The hyperfine ground state of a trapped electron with 50 nuclei

A spin 1/2, S₁, has H = Σ A S₁·I (model values, MHz) with 6 × ¹⁹F (I = 1/2, A = 40), 6 × ³⁵Cl (I = 3/2, A = 24), 6 × ²³Na (I = 3/2, A = 10), 8 × ³⁹K (I = 3/2, A = 6), 12 × ³⁵Cl (I = 3/2, A = 2) and 12 × ¹⁹F (I = 1/2, A = 1). Bound the lowest energy E₀.

Bounds are rounded outwards (lower ones down, upper ones up), term by term in the sums for δ. Errors come from the printed bounds.

E₀ is at least the sum of the minima of H's parts, and for spins a ≤ b a dot product lies between −a(b+1) and ab. Nucleus by nucleus, E₀ ≥ −6×40×(1/2)×(1/2 + 1) − 6×24×(1/2)×(3/2 + 1) − 6×10×(1/2)×(3/2 + 1) − 8×6×(1/2)×(3/2 + 1) − 12×2×(1/2)×(3/2 + 1) − 12×1×(1/2)×(1/2 + 1) = −534.

Call the groups' total spins S₂ to S₇. A star of bonds has no sign problem, so by Perron–Frobenius the ground state has each at its largest size, K = 6×1/2 = 3 for S₂, 6×3/2 = 9 for S₃, 6×3/2 = 9 for S₄, 8×3/2 = 12 for S₅, 12×3/2 = 18 for S₆ and 12×1/2 = 6 for S₇. Lieb–Mattis gives its total spin, S = |3 + 9 + 9 + 12 + 18 + 6 − 1/2| = 113/2. The collinear state gives E₀ ≤ −(1/2)×(40×3 + 24×9 + 10×9 + 6×12 + 2×18 + 1×6) = −270, and group by group E₀ ≥ −40×(1/2)×(3 + 1) − 24×(1/2)×(9 + 1) − 10×(1/2)×(9 + 1) − 6×(1/2)×(12 + 1) − 2×(1/2)×(18 + 1) − 1×(1/2)×(6 + 1) = −311.5.

Slice the couplings into nested layers, each with one coupling to a sum of spins S(…):
  16 S₁·S₂ ≥ −16×(1/2)×(3 + 1) = −32
  14 S₁·S(2,3) ≥ −14×(1/2)×(12 + 1) = −91
  4 S₁·S(2,3,4) ≥ −4×(1/2)×(21 + 1) = −44
  4 S₁·S(2,3,4,5) ≥ −4×(1/2)×(33 + 1) = −68
  S₁·S(2…6) ≥ −1×(1/2)×(51 + 1) = −26
  S₁·S(2…7) ≥ −1×(1/2)×(57 + 1) = −29
So E₀ ≥ −290.

For spin 1/2 and A > 0 the ground state has every group up and the central spin down, mixed with single flip-flops. Its energy is −ΣAK/2 − δ, where the secular equation reads δ = Σ A²K/(2ΣAK + 2δ − A). Here 2ΣAK = 1080 and A²K = 40²×3 = 4800, 24²×9 = 5184, 10²×9 = 900, 6²×12 = 432, 2²×18 = 72, 1²×6 = 6. The right side falls with δ, so upper and lower bounds alternate, starting from half the largest A:
  δ ≤ 20 gives δ ≥ 4800/1080 + 5184/1096 + 900/1110 + 432/1114 + 72/1118 + 6/1119 ≥ 4.44 + 4.72 + 0.81 + 0.38 + 0.06 + 0.005 = 10.415
  δ ≥ 10.415 gives δ ≤ 4800/1060.83 + 5184/1076.83 + 900/1090.83 + 432/1094.83 + 72/1098.83 + 6/1099.83 ≤ 4.53 + 4.82 + 0.83 + 0.4 + 0.07 + 0.006 = 10.656
  δ ≤ 10.656 gives δ ≥ 4800/1061.312 + 5184/1077.312 + 900/1091.312 + 432/1095.312 + 72/1099.312 + 6/1100.312 ≥ 4.522 + 4.811 + 0.824 + 0.394 + 0.065 + 0.005 = 10.621
  δ ≥ 10.621 gives δ ≤ 4800/1061.242 + 5184/1077.242 + 900/1091.242 + 432/1095.242 + 72/1099.242 + 6/1100.242 ≤ 4.524 + 4.813 + 0.825 + 0.395 + 0.066 + 0.006 = 10.629
So E₀ ≥ −(1080/4 + 10.629) = −280.629, and E₀ ≤ −280.621.

From above, couple spins of sizes a and b to c (a ⊗ b → c), step by step. In a coupled state Sᵢ acts as gᵢS(X) (projection theorem), with g = 1 at first. Joining X to Y adds the energy G times the product S(X)·S(Y), where G = Σ A gᵢgⱼ over the bonds between them:
  Align S(2,3,4) to 21: g = 1/7 for spin 3 and 3/7 for spin 9.
  Align S(5,6,7) to 36: g = 1/6 for spin 6, 1/3 for spin 12 and 1/2 for spin 18.
  S₁ with S(2,3,4), 1/2 ⊗ 21 → 41/2: product (440.75 − 0.75 − 462)/2 = −11, G = 40×(1/7) + 24×(3/7) + 10×(3/7) = 142/7, energy −1562/7; g scales by (0.75 − 11)/440.75 = −1/43 and 44/43.
  S(1,2,3,4) with S(5,6,7), 41/2 ⊗ 36 → 113/2: product (3248.75 − 440.75 − 1332)/2 = 738, G = 6×(−1/43)×(1/3) + 2×(−1/43)×(1/2) + 1×(−1/43)×(1/6) = −19/258, energy −2337/43.
So E₀ ≤ −1562/7 − 2337/43 < −277.49, with S = 113/2.

Diagonalizing 7 states certifies −280.6254 ≤ E₀ ≤ −280.6253 MHz. Measured from the upper end, and relative to the 10.6253 that it gains below the collinear state, the errors are 2385% for nuclei, 291% for groups, 88% for layers, 0.035% for δ's lower bound on E₀ and 30% for the coupled state. At total Sᶻ = 113/2, ⟨Sᶻ⟩ ≈ −0.481 for S₁, 2.992 for S₂, 8.991 for S₃, 8.999 for S₄, 11.999 for S₅, 18.000 for S₆ and 6.000 for S₇.